The best order of 8 unequal ions in a linear harmonic trap

8 classical particles move on the x axis: 3 of kind A (charge q = 1, trap energy 0.5x²), 4 of kind B (charge q = 1, trap energy 1.5x²) and 1 of kind C (charge q = 4, trap energy x²). A pair at distance r adds qq′/r. Find the order in the ground state, and enclose its energy E₀.

Bounds, including the cost of other orders, are rounded outwards (lower ones down, upper ones up), and the closest rival's energy down and its slack up. Percentages come from the printed bounds.

Clusters first. Write each trap energy as kx²/2. The k total 17, so Lagrange's identity bounds the trap energy below by Σ_pairs kk′r²/34, and each pair can be minimized alone.
pair | number | energy | best r | minimum
AA | 3 | (1/34)r² + 1/r | 2.571 | 0.5834
AB | 12 | (3/34)r² + 1/r | 1.783 | 0.8414
AC | 3 | (1/17)r² + 4/r | 3.24 | 1.8521
BB | 6 | (9/34)r² + 1/r | 1.236 | 1.2135
BC | 4 | (3/17)r² + 4/r | 2.246 | 2.6712
So E₀ ≥ 35.36. The sum of a triple's three such pair energies has the minimum (certified as below) AAA 1.953 (×1), ABA 2.315 (×12), AAC 4.626 (×3), ABB 3.068 (×18), ABC 5.419 (×12), BBB 4.062 (×4), BBC 6.867 (×6). Each pair lies in 6 triples, and dividing the total by 6 gives E₀ ≥ 36.88. The 70 clusters of 4, divided by 15, give 38.38. The 56 clusters of 5, divided by 20, give 39.80.

In a fixed order each pair energy is convex in x′ − x, so it lies above its tangent at trial positions, a constant force qq′/r². The particles then decouple. With G the net force on one from the others, minimizing kx²/2 − Gx gives E ≥ E_trial − Σ (kx − G)²/(2k) for that whole order. Take AAABBBBC at −2.78, −1.99, −1.32, −0.68, −0.15, 0.37, 0.93, 2.36. For each later particle, a row gives the distance, the pair energy and the force on that particle.
A₁ | 0.79, 1.26582, 1.602 | 1.46, 0.68493, 0.469 | 2.1, 0.47619, 0.227 | 2.63, 0.38023, 0.145 | 3.15, 0.31746, 0.101 | 3.71, 0.26954, 0.073 | 5.14, 0.77821, 0.151
A₂ | 0.67, 1.49254, 2.228 | 1.31, 0.76336, 0.583 | 1.84, 0.54348, 0.295 | 2.36, 0.42373, 0.18 | 2.92, 0.34247, 0.117 | 4.35, 0.91954, 0.211
A₃ | 0.64, 1.5625, 2.441 | 1.17, 0.8547, 0.731 | 1.69, 0.59172, 0.35 | 2.25, 0.44444, 0.198 | 3.68, 1.08696, 0.295
B₄ | 0.53, 1.88679, 3.56 | 1.05, 0.95238, 0.907 | 1.61, 0.62112, 0.386 | 3.04, 1.31579, 0.433
B₅ | 0.52, 1.92308, 3.698 | 1.08, 0.92593, 0.857 | 2.51, 1.59363, 0.635
B₆ | 0.56, 1.78571, 3.189 | 1.99, 2.01005, 1.01
B₇ | 1.43, 2.7972, 1.956
particle | G | kx | slack
A₁ | −2.768 | −2.78 | 7.2×10⁻⁵
A₂ | −2.012 | −1.99 | 0.00024
A₃ | −1.318 | −1.32 | 2.0×10⁻⁶
B₄ | −2.035 | −2.04 | 4.2×10⁻⁶
B₅ | −0.459 | −0.45 | 1.4×10⁻⁵
B₆ | 1.037 | 1.11 | 0.00089
B₇ | 2.864 | 2.79 | 0.00091
C₈ | 4.691 | 4.72 | 0.00021
The rows' pair energies sum to 4.17238 + 4.48512 + 4.54032 + 4.77608 + 4.44264 + 3.79576 + 2.7972, and the trap adds 14.51510. The minimum for AAABBBBC is therefore in [43.5222, 43.5246].

trial for AAABBBBC | lower | upper | gap/E₀
equal spacing 0.7 from −2.85, matched to the equilibrium | 12 | 47 | 80%
equilibrium rounded to 0.1 | 42.0 | 43.7 | 3.9%
equilibrium rounded to 0.01 | 43.5222 | 43.5246 | 0.0055%
equilibrium rounded to 0.001 | 43.524254 | 43.524335 | 0.00019%
Measured from the final upper bound, the cluster bounds leave 19%, 15%, 12% and 8.6%.

The closest rival, AABBBBAC, taken at −2.55, −1.73, −0.98, −0.43, 0.08, 0.61, 1.28, 2.58, has the unbalanced forces −0.03, 0.034, 0.021, −0.143, 0.05, 0.075, −0.008, 0.002, so it can't go below its energy less its slack, 43.630 − 0.006 = 43.624. Certifying all 140 orders (up to reflection) at their equilibria, in interval arithmetic, took 0.3 s. The table has the lowest 14 and the highest two.
rank | order | spacings | E, at least
1 | AAABBBBC | 0.79, 0.67, 0.64, 0.53, 0.52, 0.56, 1.42 | 43.524326
2 | AABBBBAC | 0.83, 0.75, 0.55, 0.52, 0.53, 0.67, 1.30 | 43.629
3 | AABABBBC | 0.81, 0.73, 0.51, 0.53, 0.51, 0.56, 1.42 | 44.59
4 | AABBBABC | 0.82, 0.75, 0.54, 0.51, 0.53, 0.53, 1.40 | 44.66
5 | AABBABBC | 0.82, 0.74, 0.53, 0.49, 0.50, 0.55, 1.41 | 44.92
6 | AABBBBCA | 0.83, 0.75, 0.55, 0.52, 0.54, 1.17, 1.25 | 45.06
7 | ABABBBAC | 0.93, 0.52, 0.55, 0.51, 0.53, 0.67, 1.30 | 45.19
8 | ABBBBAAC | 0.96, 0.57, 0.51, 0.51, 0.57, 0.62, 1.26 | 45.28
9 | ABBABBAC | 0.95, 0.55, 0.49, 0.50, 0.52, 0.66, 1.29 | 45.83
10 | ABBBABAC | 0.95, 0.56, 0.51, 0.50, 0.51, 0.66, 1.28 | 45.87
11 | ABABBABC | 0.92, 0.52, 0.55, 0.50, 0.52, 0.52, 1.39 | 46.26
12 | ABAABBBC | 0.91, 0.50, 0.52, 0.52, 0.51, 0.56, 1.42 | 46.27
13 | ABABABBC | 0.92, 0.51, 0.54, 0.49, 0.50, 0.55, 1.41 | 46.56
14 | ABABBBCA | 0.93, 0.52, 0.55, 0.51, 0.54, 1.17, 1.25 | 46.65
139 | BBAAACBB | 0.53, 0.44, 0.46, 0.48, 0.84, 0.77, 0.55 | 61.10
140 | BBAACABB | 0.53, 0.44, 0.48, 0.82, 0.81, 0.45, 0.54 | 61.52
The first equilibrium's energy is at most 43.524327. So 43.524326 ≤ E₀ ≤ 43.524327, and the ground state is AAABBBBC. Any inequivalent order costs at least 0.10 more, about 0.23% of E₀.